Certifying the spin gap of a C₉H₉ radical with one triangle in the Pariser–Parr–Pople model

The molecule is C₉H₉, with the SMILES [CH2]C(C=C)=CC=C1C=C1. Its nine carbons, numbered in that order, have one π orbital each, and the nine bonds are 1–2–3–4, 5–6–7–8–9, 2–5 and 7–9. The Hamiltonian is H = −t Σ hᵢⱼ + U Σ nᵢ↑nᵢ↓ + Σ Vᵢⱼ(nᵢ − 1)(nⱼ − 1), where hᵢⱼ = Σσ (c†ᵢσ cⱼσ + h.c.) hops along a bond. Here t = 2.4 eV and U = 11.13 eV. The geometry is idealized as flat, with bonds of 1.4 Å, regular rings, radial bonds from the rings and 120° angles in the chains; 5–2–3–4, 3–2–5–6, 2–5–6–7 and 5–6–7–9 are trans. The last sum has each pair of atoms once. At r Å apart, Vᵢⱼ is the Mataga–Nishimoto form U/(1 + Ur/14.4) rounded to 0.01 eV, which at the shortest distances gives 5.35 eV at 1.40 Å, 3.87 eV at 2.425 Å and 3.60 eV at 2.705 Å.

For nine π electrons in this finite lattice model, E(S) is the lowest energy with total spin S. Which spin lies lowest, and by how much?

Bounds are rounded outwards (lower ones down, upper ones up). Gaps and percentages come from the rounded numbers.

The Hückel levels are −5.393, −4.511, −2.400, −1.332, 0.834, 1.925, 2.400, 3.677 and 4.800 eV, so nine free electrons leave an open shell, with one in the orbital at 0.834 eV. Atom by atom, the frontier orbital is (0.60, −0.21, −0.08, 0.24, −0.44, 0.36, 0.32, −0.24, −0.24) at 0.834 eV. The odd ring on atoms 7, 8 and 9 puts the graph outside Lieb's theorem. The table has the first four of the five possible spins.

S | multiplets | free electrons | E(S) ≤ (numerical eigenvector)
1/2 | 8,820 | −26.44 | −15.427
3/2 | 5,760 | −23.18 | −13.494
5/2 | 1,215 | −18.38 | −11.013
7/2 | 80 | −10.19 | −5.727

The trial states suggest Δ = E(3/2) − E(1/2) ≈ 1.933 eV, but a positive lower bound on Δ needs a lower bound on E(3/2) above −15.427 eV. We minimize ⟨H⟩ over moments for which ⟨A†B⟩ is a positive semidefinite matrix, and verify the dual solution in interval arithmetic. The sector enters as ⟨A†Z⟩ = 0 for Z = Σnᵢ − 9 and the total Sᶻ − S and S⁺, which annihilate a multiplet's top state. Rung 0 draws A and B from 1, cᵢσ, nᵢ, nᵢ↑nᵢ↓, cᵢ↑cᵢ↓ and the spins Sᵢ, and each later rung adds a family, all together with adjoints, spin-rotated images and i ↔ j.

rung | added | moments | seconds | E(1/2) ≥ | E(3/2) ≥ | Δ ≥ | Δ ≤
0 | – | 495 and 495 | 0.5 | −25.555 | −22.855 | −7.428 | 12.061
1 | nᵢ↓cᵢ↑ on the 9 atoms | 711 and 711 | 1 | −18.052 | −16.082 | −0.655 | 4.558
2 | c†ᵢσ cⱼσ′ and cᵢσ cⱼσ′ on the 9 bonds | 1855 and 1855 | 9.8 | −16.197 | −14.345 | 1.082 | 2.703
3 | Sᶻᵢcⱼ↑ + S⁻ᵢcⱼ↓ on the 9 bonds | 2559 and 2559 | 19 | −15.860 | −14.118 | 1.309 | 2.366
4 | nᵢcⱼ↑ on the 9 bonds | 3687 and 3687 | 45 | −15.764 | −14.003 | 1.424 | 2.270

Rung 2 is the first to prove Δ > 0, and the last bracket is 44% as wide as the expected gap. For the other spins, rung 1 without the condition on S⁺ gives E(S) ≥ −12.708 eV for all S ≥ 5/2. So the ground state is a doublet, and these bounds put every other spin at least 1.424 eV higher. The differences of each rung's two lower bounds, 1.970, 1.852, 1.742 and 1.761 eV from rung 1 on, are only estimates. At rung 2, a rotation-invariant mixture with only ⟨S²⟩ ≥ 15/4 has 804 moments and gives E(3/2) ≥ −15.836 eV, a loss of 1.491 eV. Keeping Sᶻ = 3/2 but dropping the condition on S⁺ gives −14.354 eV, a loss of 0.009 eV.

Some uncertified moments at rung 4, beside the trial states', are:

moment | S = 1/2, optimum | S = 1/2, trial | S = 3/2, optimum | S = 3/2, trial
⟨Sᶻ₁⟩ | 0.206 | 0.213 | 0.396 | 0.406
⟨Sᶻ₂⟩ | −0.042 | −0.071 | 0.040 | 0.011
⟨Sᶻ₃⟩ | 0.021 | 0.028 | 0.093 | 0.188
⟨Sᶻ₄⟩ | −0.016 | −0.041 | 0.270 | 0.428
⟨Sᶻ₅⟩ | 0.156 | 0.221 | 0.151 | 0.229
⟨Sᶻ₆⟩ | −0.035 | −0.073 | 0.108 | −0.050
⟨Sᶻ₇⟩ | 0.125 | 0.181 | 0.074 | 0.234
⟨Sᶻ₈⟩ | 0.042 | 0.020 | 0.182 | 0.023
⟨h₁₂⟩ | 1.234 | 1.306 | 0.770 | 0.787
⟨h₂₃⟩ | 0.761 | 0.692 | 1.088 | 1.281
⟨h₂₅⟩ | 0.987 | 0.938 | 0.993 | 0.756
⟨h₃₄⟩ | 1.559 | 1.598 | 0.990 | 0.537
⟨h₅₆⟩ | 1.122 | 1.068 | 1.052 | 1.189
⟨h₆₇⟩ | 1.229 | 1.291 | 1.068 | 1.149
⟨h₇₈⟩ | 0.662 | 0.573 | 0.829 | 0.578
⟨h₇₉⟩ | 0.661 | 0.571 | 0.821 | 0.556
electrons per orbital at −1.332 | 1.721 | 1.740 | 1.140 | 1.186
electrons per orbital at 0.834 | 0.892 | 0.922 | 0.961 | 0.999
electrons per orbital at 1.925 | 0.254 | 0.300 | 0.581 | 0.936
electrons per orbital at 2.400 | 0.208 | 0.113 | 0.553 | 0.113
electrons per orbital at 3.677 | 0.146 | 0.168 | 0.146 | 0.219

For the plain Hubbard model on the same graph, in units of t, the first rungs give these lower bounds on Δ.

model | E(1/2) ≤ | E(3/2) ≤ | difference | rung 1 | rung 2 | rung 3
Hubbard, U = 1t | −8.922 | −7.838 | 1.084 | 0.931 | 1.002 | 1.037
Hubbard, U = 2t | −7.192 | −6.317 | 0.875 | 0.427 | 0.619 | 0.708
Hubbard, U = 4t | −4.840 | −4.244 | 0.596 | −0.241 | 0.106 | 0.296